Bounds on ground-state correlations in the t–J model on the trellis lattice at n = 5/6

Spin-½ electrons move on an infinite two-dimensional lattice with sites A and B in each cell, and the operators c are projected so that no site is doubly occupied. Each cell's bonds, with the far end's cell offset in brackets, are of three types:
  α (legs): A–A(1,0), B–B(1,0), with t = −1, J = 1
  β (rungs): A–B, with t = −0.5, J = 0.25
  γ (between ladders): B–A(0,1), B–A(1,1), with t = −0.25, J = 0.06
Each site has five bonds.

  H = Σ_bonds [−t T_ij + J(S_i·S_j − (1/4) n_i n_j)],

with T_ij = Σ_σ (c†_iσ c_jσ + h.c.), n_i = n_i↑ + n_i↓ and S_i the spin at i. There are n = 5/6 electrons per site, or 5/3 per cell, and e is the ground-state energy per site. What can be proved about ⟨n(A00) n(A10)⟩ and ⟨S(A00)·S(B00)⟩ and about other local means, in any ground state averaged over the translations and point symmetries of H? Sites are named by position, so B10 is site B of cell (1,0).

Bounds and proved ranges are rounded outwards (lower ends down, upper ends up), and a tiny safety margin can shift even round values. Percentages and ratios come from the printed numbers.

Averaging also over spin rotations changes none of the means bounded here. The state's expectation values (moments) have the given density, and obey four more kinds of constraint. Minimizing and maximizing a mean over all symmetric moments that do so is a semidefinite program, whose dual certifies the range.

Positivity: ⟨O†O⟩ ≥ 0 for every O on one bond, and for all linear combinations of the following. Operators are taken from windows: those of radius 0 to 3, counted in bonds, around the site A00 hold 1, 6, 16 and 31 sites. The largest supplies c_i. That of radius 1 supplies S_i; n_i; c†_i c_j; c_i c_j; ñ_i c_j; S_i c_j; S_i S_j; S_i c_l. Here a pair i, j is a bond; l is two bonds from i; ñ_i = n_i − 2/3. Adjoints and all spin components are included. Positivity is also imposed for all O on the sites A00 B00 A10 B10 A11. These involve 833 moments and give e ≥ −0.947.

Energy: a ground state lies below every trial state. Uncorrelated sites, filled at random, have energy −79/384. A Fermi sea with one fixed spin direction on each site in a doubled cell (a net spin of 0.17 per site, densities that differ by up to 0.34 on equivalent sites) gives e ≤ −0.572. Separate strips holding 4/5 of the bonds, in matrix-product states of bond dimension 120, give e ≤ −0.806. So the moments' energy is held below −0.806.

Stationarity: ⟨[H, O]⟩ = 0 for every number-conserving O. A search among O of low degree gave four independent equations with no new moments.

Stability: the state is a ground state of H − μN for some chemical potential μ, so ⟨O†[H − μN, O]⟩ ≥ 0. This is imposed for linear combinations of one-site operators from the window of radius 1. Since μ is unknown, they have to conserve N. For Hermitian O it is the sum rule ⟨[O, [H, O]]⟩ ≥ 0:
  O = n(A01) gives −0.5⟨T(A01,B01)⟩ − 2⟨T(A01,A11)⟩ − 0.5⟨T(B00,A01)⟩ ≥ 0;
  O = Sᶻ(A01) gives −0.125⟨T(A01,B01)⟩ − (1/6)⟨S(A01)·S(B01)⟩ − 0.5⟨T(A01,A11)⟩ − (4/3)⟨S(A01)·S(A11)⟩ − 0.125⟨T(B00,A01)⟩ − 0.08⟨S(B00)·S(A01)⟩ ≥ 0.

The table has the proved ranges as constraints are added, and then as some are weakened again.
constraints | ⟨n(A00) n(A10)⟩ | ⟨S(A00)·S(B00)⟩ | seconds
single bonds and energy | 0.666 to 0.834 | −0.626 to 0.209 | <0.1
positivity and energy | 0.666 to 0.783 | −0.466 to 0.193 | 5
+ stationarity | 0.666 to 0.783 | −0.466 to 0.193 | 5
+ stability | 0.666 to 0.783 | −0.466 to 0.193 | 5
all four, with the mean-field ceiling −0.572 | 0.666 to 0.834 | −0.591 to 0.209 | 5
no energy ceiling | 0.666 to 0.834 | −0.626 to 0.209 | 4
no energy ceiling and no stability | 0.666 to 0.834 | −0.626 to 0.209 | 4
For ⟨n(A00) n(A10)⟩, stationarity leaves the range as it is. With no ceiling it is 1.4 times as wide. For ⟨S(A00)·S(B00)⟩, stationarity leaves the range as it is. With no ceiling it is 1.3 times as wide.

With all constraints, the proved ranges are these, beside uncertified values.
mean | bonds apart | proved range | best trial state | mean field
⟨T(A00,B00)⟩ | 1 | −0.334 to 0.275 | −0.098 | −0.063
⟨T(B00,A01)⟩ | 1 | −0.333 to 0.247 | −0.059 | −0.056
⟨T(A00,A10)⟩ | 1 | −0.334 to −0.069 | −0.255 | −0.265
⟨T(A01,B10)⟩ | 2 | −0.361 to 0.362 | 0.025 | −0.034
⟨T(B00,A10)⟩ | 2 | −0.305 to 0.274 | 0.018 | −0.048
⟨T(A00,A20)⟩ | 2 | −0.344 to 0.360 | 0.104 | −0.137
⟨S(A00)·S(B00)⟩ | 1 | −0.466 to 0.193 | −0.102 | −0.013
⟨S(A00)·S(A10)⟩ | 1 | −0.398 to −0.124 | −0.296 | −0.074
⟨S(B00)·S(A01)⟩ | 1 | −0.211 to 0.109 | 0.001 | −0.003
⟨S(A01)·S(B10)⟩ | 2 | −0.484 to 0.195 | −0.005 | −0.002
⟨S(A00)·S(A20)⟩ | 2 | −0.441 to 0.204 | 0.064 | 0.177
⟨S(B00)·S(A10)⟩ | 2 | −0.398 to 0.197 | 0.068 | 0.007
⟨n(A00) n(A10)⟩ | 1 | 0.666 to 0.783 | 0.689 | 0.683
⟨n(B00) n(A01)⟩ | 1 | 0.666 to 0.793 | 0.670 | 0.669
⟨n(A00) n(B00)⟩ | 1 | 0.666 to 0.807 | 0.710 | 0.668
⟨n(A01) n(B10)⟩ | 2 | 0.566 to 0.822 | 0.672 | 0.670

The sign of the spin correlation is antiferromagnetic for ⟨S(A00)·S(A10)⟩, and left open for ⟨S(A00)·S(B00)⟩, ⟨S(B00)·S(A01)⟩, ⟨S(A01)·S(B10)⟩, ⟨S(A00)·S(A20)⟩ and ⟨S(B00)·S(A10)⟩. The ranges exclude the mean-field value of ⟨S(A00)·S(A10)⟩. The energy itself is known to 24% of the 0.600 gained over the uncorrelated sites: −0.947 ≤ e ≤ −0.806.